A sum of squares for spinless fermions on the complete bipartite graph of 2 + 4 sites

The c are fermion operators, and n = c†c. There are N particles. Enclose the lowest eigenvalue E₀ of
  (a) H = n₁n₃ + n₁n₄ + n₁n₅ + n₁n₆ + n₂n₃ + n₂n₄ + n₂n₅ + n₂n₆ − (c†₁c₃ + c†₁c₄ + c†₁c₅ + c†₁c₆ + c†₂c₃ + c†₂c₄ + c†₂c₅ + c†₂c₆ + h.c.); N = 2
  (b) H = 4n₁n₃ + 4n₁n₄ + 4n₁n₅ + 4n₁n₆ + 4n₂n₃ + 4n₂n₄ + 4n₂n₅ + 4n₂n₆ − (c†₁c₃ + c†₁c₄ + c†₁c₅ + c†₁c₆ + c†₂c₃ + c†₂c₄ + c†₂c₅ + c†₂c₆ + h.c.); N = 4

Bounds are rounded outwards (lower ones down, upper ones up). Unless stated otherwise, percentages come from the rounded numbers as printed.

(a) The aim is to write the energy as a constant plus squares A†A, whose means cannot be negative. H is unchanged by complex conjugation and the site permutations (3 4 5 6), (1 2) and (3 4). Average the ground state over the group that these generate, and write ≃ between operators that then have equal means. Then H ≃ −16c†₁c₃ + 8n₁n₃. Take
  A₁ = 3c₁ + 3c₂ − 2c₃ − 2c₄ − 2c₅ − 2c₆
    A₁†A₁ = 9n₁ + 9n₂ + 4n₃ + 4n₄ + 4n₅ + 4n₆ + (9c†₁c₂ − 6c†₁c₃ − 6c†₁c₄ − 6c†₁c₅ − 6c†₁c₆ − 6c†₂c₃ − 6c†₂c₄ − 6c†₂c₅ − 6c†₂c₆ + 4c†₃c₄ + 4c†₃c₅ + 4c†₃c₆ + 4c†₄c₅ + 4c†₄c₆ + 4c†₅c₆ + h.c.) ≃ 18n₁ + 16n₃ + 18c†₁c₂ − 96c†₁c₃ + 48c†₃c₄
  A₂ = 3c†₁ + 3c†₂ + 2c†₃ + 2c†₄ + 2c†₅ + 2c†₆
    A₂†A₂ = 34 − 9n₁ − 9n₂ − 4n₃ − 4n₄ − 4n₅ − 4n₆ − (9c†₁c₂ + 6c†₁c₃ + 6c†₁c₄ + 6c†₁c₅ + 6c†₁c₆ + 6c†₂c₃ + 6c†₂c₄ + 6c†₂c₅ + 6c†₂c₆ + 4c†₃c₄ + 4c†₃c₅ + 4c†₃c₆ + 4c†₄c₅ + 4c†₄c₆ + 4c†₅c₆ + h.c.) ≃ 34 − 18n₁ − 16n₃ − 18c†₁c₂ − 96c†₁c₃ − 48c†₃c₄
Let W = A₁†A₁ + A₂†A₂, and compare it with the energy term by term:
operator | coefficient in W | in 12H
c†₁c₃ | −96 − 96 = −192 | −192
n₁n₃ | 0 | 96
n₁ | 18 − 18 = 0 | 0
c†₁c₂ | 18 − 18 = 0 | 0
n₃ | 16 − 16 = 0 | 0
c†₃c₄ | 48 − 48 = 0 | 0
1 | 34 | 0
So 12H ≃ W − 34 + 96n₁n₃. As ⟨W⟩ ≥ 0 and products of n's have means in [0, 1] and the other terms in [−½, ½], E₀ ≥ −17/6 ≥ −2.8334.

For an upper bound, take the state (unnormalized; a ket lists its sites' occupations, and its own creation operators stand in the order of those sites):
  7|110000⟩ + 2|101000⟩ + 2|100100⟩ + 2|100010⟩ + 2|100001⟩ − 2|011000⟩ − 2|010100⟩ − 2|010010⟩ − 2|010001⟩ on sites 1, 2, 3, 4, 5 and 6, with ⟨c†₁c₃⟩ = ⟨c†₁c₄⟩ = ⟨c†₁c₅⟩ = ⟨c†₁c₆⟩ = ⟨c†₂c₃⟩ = ⟨c†₂c₄⟩ = ⟨c†₂c₅⟩ = ⟨c†₂c₆⟩ = 14/81, ⟨n₁n₃⟩ = ⟨n₁n₄⟩ = ⟨n₁n₅⟩ = ⟨n₁n₆⟩ = ⟨n₂n₃⟩ = ⟨n₂n₄⟩ = ⟨n₂n₅⟩ = ⟨n₂n₆⟩ = 4/81
This gives −16·(14/81) = −224/81 from the hopping and 8·(4/81) = 32/81 from the interaction. So ⟨H⟩ = −64/27 ≤ −2.3703.

Hence −2.8334 ≤ E₀ ≤ −2.3703, a gap of 17% of the energy that the trial state gains by hopping (2.765). Numerically (uncertified) E₀ ≈ −2.3723, so the lower bound has over 99% of the slack. Of the unrounded lower bound's slack in the ground state, in shares rounded to add up, the squares in turn hold 4%, 7%, and the leftover terms 89%, on average over the degenerate ground states.

(b) Average as before. Then H ≃ −16c†₁c₃ + 32n₁n₃. Take
  A₁ = n₁ − 6n₂ + c†₂c₃ + c†₂c₄ + c†₂c₅ + c†₂c₆ + c†₃c₁ − 4n₂n₃
    A₁†A₁ = 2n₁ + 36n₂ + n₃ + n₄ + n₅ + n₆ − 12n₁n₂ − n₁n₃ + 63n₂n₃ − n₂n₄ − n₂n₅ − n₂n₆ − 8n₁n₂n₃ − (6c†₂c₃ + 6c†₂c₄ + 6c†₂c₅ + 6c†₂c₆ − c†₃c₄ − c†₃c₅ − c†₃c₆ − c†₄c₅ − c†₄c₆ − c†₅c₆ − n₁c†₂c₃ − n₁c†₂c₄ − n₁c†₂c₅ − n₁c†₂c₆ + 10n₂c†₁c₃ + n₂c†₃c₄ + n₂c†₃c₅ + n₂c†₃c₆ + n₂c†₄c₅ + n₂c†₄c₆ + n₂c†₅c₆ + 4n₃c†₂c₄ + 4n₃c†₂c₅ + 4n₃c†₂c₆ − c†₁c†₂c₄c₃ − c†₁c†₂c₅c₃ − c†₁c†₂c₆c₃ + h.c.) ≃ 38n₁ + 4n₃ − 48c†₁c₃ + 12c†₃c₄ − 12n₁n₂ + 59n₁n₃ − 12n₁c†₂c₃ − 12n₁c†₃c₄ − 24n₃c†₁c₄ − 8n₁n₂n₃
  A₂ = c†₁c†₂ − 18c†₂c†₃ − c†₂c†₅ + 2c†₃c†₆ (a Q condition, as squares of pairs c†c† are called)
    A₂†A₂ = 330 − n₁ − 326n₂ − 328n₃ − n₅ − 4n₆ + n₁n₂ + 324n₂n₃ + n₂n₅ + 4n₃n₆ − (18c†₁c₃ + c†₁c₅ + 36c†₂c₆ + 18c†₃c₅ − 18n₂c†₁c₃ − n₂c†₁c₅ − 18n₂c†₃c₅ − 36n₃c†₂c₆ − 2c†₁c†₂c₆c₃ + 2c†₂c†₅c₆c₃ + h.c.) ≃ 330 − 327n₁ − 333n₃ − 110c†₁c₃ − 36c†₃c₄ + n₁n₂ + 325n₁n₃ + 4n₃n₄ + 38n₁c†₂c₃ + 36n₁c†₃c₄ + 72n₃c†₁c₄
  (Σn − 4) ≃ −4 + 2n₁ + 4n₃, whose mean is 0
Let W = 3A₁†A₁ + A₂†A₂ + 91(Σn − 4):
operator | in W | in 16H
c†₁c₃ | 3·(−48) − 110 = −254 | −256
n₁n₃ | 3·59 + 325 = 502 | 512
n₁ | 3·38 − 327 + 91·2 = −31 | 0
n₁n₂ | 3·(−12) + 1 = −35 | 0
n₁c†₂c₃ | 3·(−12) + 38 = 2 | 0
n₁n₂n₃ | 3·(−8) = −24 | 0
n₃ | 3·4 − 333 + 91·4 = 43 | 0
c†₃c₄ | 3·12 − 36 = 0 | 0
n₁c†₃c₄ | 3·(−12) + 36 = 0 | 0
n₃c†₁c₄ | 3·(−24) + 72 = 0 | 0
n₃n₄ | 4 | 0
1 | 330 + 91·(−4) = −34 | 0
So 16H ≃ W + 34 + 31n₁ − 43n₃ − 2c†₁c₃ + 35n₁n₂ + 10n₁n₃ − 4n₃n₄ − 2n₁c†₂c₃ + 24n₁n₂n₃. Thus E₀ ≥ (34 − 43 − 1 − 4 − 1)/16 = −15/16 = −0.9375.

For an upper bound, fill the orthogonal orbitals (0, 0, −1, 0, 0, 1), (0, 0, 0, −1, 1, 0), (0, 0, 1, −1, −1, 1) and (1, 1, 3, 3, 3, 3). Then γᵢⱼ = ⟨c†ᵢcⱼ⟩ is the sum of vᵢvⱼ/|v|² over the orbitals v, so γ₁₁ = γ₂₂ = 1/38, γ₃₃ = γ₄₄ = γ₅₅ = γ₆₆ = 75/76, γ₁₃ = γ₁₄ = γ₁₅ = γ₁₆ = γ₂₃ = γ₂₄ = γ₂₅ = γ₂₆ = 3/38. By Wick's theorem, ⟨nᵢnⱼ⟩ = γᵢᵢγⱼⱼ − γᵢⱼ², so ⟨n₁n₃⟩ = ⟨n₁n₄⟩ = ⟨n₁n₅⟩ = ⟨n₁n₆⟩ = ⟨n₂n₃⟩ = ⟨n₂n₄⟩ = ⟨n₂n₅⟩ = ⟨n₂n₆⟩ = 3/152. This gives −16·(3/38) = −24/19 from the hopping and 32·(3/152) = 12/19 from the interaction. So ⟨H⟩ = −12/19 ≤ −0.6315.

Hence −0.9375 ≤ E₀ ≤ −0.6315, a gap of 24% of the energy that the trial state gains by hopping (1.263). Numerically E₀ ≈ −0.6332, so the lower bound has over 99% of the slack. The squares hold 26%, 5%, and the leftover terms 69%.